A wire network of eight cells at flux 3/10 per square

· · · 1 ·
2 2 3 4 5
6 7 3 · ·
7 7 7 8 ·
· · 7 · ·

Equal digits mark the unit squares of one cell, and thin wires follow the cells' outlines. With f = 3/10 flux quanta per square, bound the lowest eigenvalue λ of (−i d/ds − a)², where a is the vector potential along a wire and junctions are Kirchhoff. In a superconductor, λ sets the Little–Parks shift of Tc.

Bounds are rounded outwards (lower ones down, upper ones up). Percentages come from the printed bounds.

From the picture's lower left corner, the junctions are at A(2, 4), B(3, 4), C(4, 4), D(0, 3), E(1, 3), F(2, 3), G(3, 3), H(4, 3), I(0, 2), J(3, 2), K(3, 1). A ring of length P whose flux is δ from an integer costs at least (2πδ/P)². Share out each wire's kinetic energy among rings:

cells enclosed | wires | P | flux | level | share | share×level ≥
1 | BC BC′ | 4 | 3/10 | 9π²/400 | 1/6 | 0.0370
2 | AD AF DE EF | 6 | 3/5 | 4π²/225 | 1/3 | 0.0584
3 | AB AF BG FJ GJ | 6 | 3/5 | 4π²/225 | 1/3 | 0.0584
5 | CH CH′ | 4 | 3/10 | 9π²/400 | 1/6 | 0.0370
6 | DE DI EI | 4 | 3/10 | 9π²/400 | 1/3 | 0.0740
7 | EF EI FJ IK JK | 12 | 3/2 | π²/144 | 2/3 | 0.0456
8 | JK JK′ | 4 | 3/10 | 9π²/400 | 1/3 | 0.0740
1, 4 | BC′ BG CH GH | 6 | 3/5 | 4π²/225 | 1/6 | 0.0292
4, 5 | BC BG CH′ GH | 6 | 3/5 | 4π²/225 | 1/6 | 0.0292
2, 3, 4, 6, 7, 8 | AB AD BC CH DI GH GJ IK JK′ | 18 | 18/5 | 4π²/2025 | 1/3 | 0.0064

No wire's shares may exceed 1 in all, and each wire collects share×level from every ring through it. The phase θ is for later.

wire | cells beside it | ℓ | θ = 2πf∫x dy | share used | cost per probability
AB | 3 | 1 | 0 | 2/3 | 0.0584 + 0.0064 = 0.0648
AD | 2 | 3 | 0 | 2/3 | 0.0584 + 0.0064 = 0.0648
AF | 2, 3 | 1 | −6π/5 | 2/3 | 0.0584 + 0.0584 = 0.1168
BC | 1, 4 | 1 | 0 | 2/3 | 0.0370 + 0.0292 + 0.0064 = 0.0726
BC′ | 1 | 3 | −3π/5 | 1/3 | 0.0370 + 0.0292 = 0.0662
BG | 3, 4 | 1 | −9π/5 | 2/3 | 0.0584 + 0.0292 + 0.0292 = 0.1168
CH | 4, 5 | 1 | −12π/5 | 2/3 | 0.0370 + 0.0292 + 0.0064 = 0.0726
CH′ | 5 | 3 | −3π | 1/3 | 0.0370 + 0.0292 = 0.0662
DE | 2, 6 | 1 | 0 | 2/3 | 0.0584 + 0.0740 = 0.1324
DI | 6 | 1 | 0 | 2/3 | 0.0740 + 0.0064 = 0.0804
EF | 2, 7 | 1 | 0 | 1 | 0.0584 + 0.0456 = 0.1040
EI | 6, 7 | 2 | −3π/5 | 1 | 0.0740 + 0.0456 = 0.1196
FJ | 3, 7 | 2 | −6π/5 | 1 | 0.0584 + 0.0456 = 0.1040
GH | 4 | 1 | 0 | 2/3 | 0.0292 + 0.0292 + 0.0064 = 0.0648
GJ | 3 | 1 | −9π/5 | 2/3 | 0.0584 + 0.0064 = 0.0648
IK | 7 | 6 | 3π/5 | 1 | 0.0456 + 0.0064 = 0.0520
JK | 7, 8 | 1 | −9π/5 | 1 | 0.0456 + 0.0740 = 0.1196
JK′ | 8 | 3 | −12π/5 | 2/3 | 0.0740 + 0.0064 = 0.0804

The cheapest wire bounds the whole, so λ ≥ 0.0520, set by IK. From above, London's trial state has constant modulus. If its phase winds (0, 1, 1, 0, 0, 0, 2, 0) times around the cells, its loop currents 2πj obey Kirchhoff's equations, with lengths as resistances and winding − flux as the source:

4j₁ − j₄ = −3/10
6j₂ − j₃ − j₆ − j₇ = 1 − 3/5
−j₂ + 6j₃ − j₄ − 2j₇ = 1 − 3/5
−j₁ − j₃ + 4j₄ − j₅ = −3/10
−j₄ + 4j₅ = −3/10
−j₂ + 4j₆ − 2j₇ = −3/10
−j₂ − 2j₃ − 2j₆ + 12j₇ − j₈ = 2 − 3/2
−j₇ + 4j₈ = −3/10

Thus j ≈ (−0.1014, 0.0842, 0.0805, −0.1056, −0.1014, −0.0278, 0.0523, −0.0619), and Σj×(right side) ≈ 0.21146. Times 4π², over the total length 33, this gives λ ≤ 0.2530. The windings (0, 1, 1, 0, 0, 0, 1, 0) give the next-lowest value, 0.2546.

Solving on each wire gives an exact count. The levels below k² number Σ⌊kℓ/π⌋ plus the negative pivots of the Hermitian matrix with diagonal Σ cot kℓ and off-diagonals −Σexp(iθ)/sin kℓ.

Here every kℓ is below π, so only the pivots count.

k | pivots, A to K | count
0.3513 | 6.03, 7.35, 5.55, 5.76, 5.17, 3.49, 6.69, 3.77, 0.939, 5.04, 0.0039 | 0
0.3514 | 6.02, 7.35, 5.54, 5.75, 5.17, 3.49, 6.69, 3.77, 0.937, 5.03, −0.0014 | 1

The count gives 0.123411 ≤ λ ≤ 0.123482. The rings reach 42% of that upper bound, and London's exceeds it by 105%.

The three methods at this and other fields:

flux f | rings' bound, best shares | λ | London's bound | windings
1/20 | 0.0142 | 0.0273 to 0.0274 | 0.0297 | (0, 0, 0, 0, 0, 0, 0, 0)
1/10 | 0.0268 | 0.0521 to 0.0522 | 0.0554 | (0, 0, 0, 0, 0, 0, 1, 0)
1/5 | 0.0322 | 0.0939 to 0.0940 | 0.163 | (0, 0, 1, 0, 0, 0, 1, 0)
3/10 | 0.0547 | 0.123411 to 0.123482 | 0.253 | (0, 1, 1, 0, 0, 0, 2, 0)
2/5 | 0.0341 | 0.131 to 0.132 | 0.275 | (0, 1, 1, 1, 0, 0, 2, 0)
1/2 | 0.0583 | 0.140 to 0.141 | 0.326 | (0, 1, 1, 1, 0, 0, 3, 0)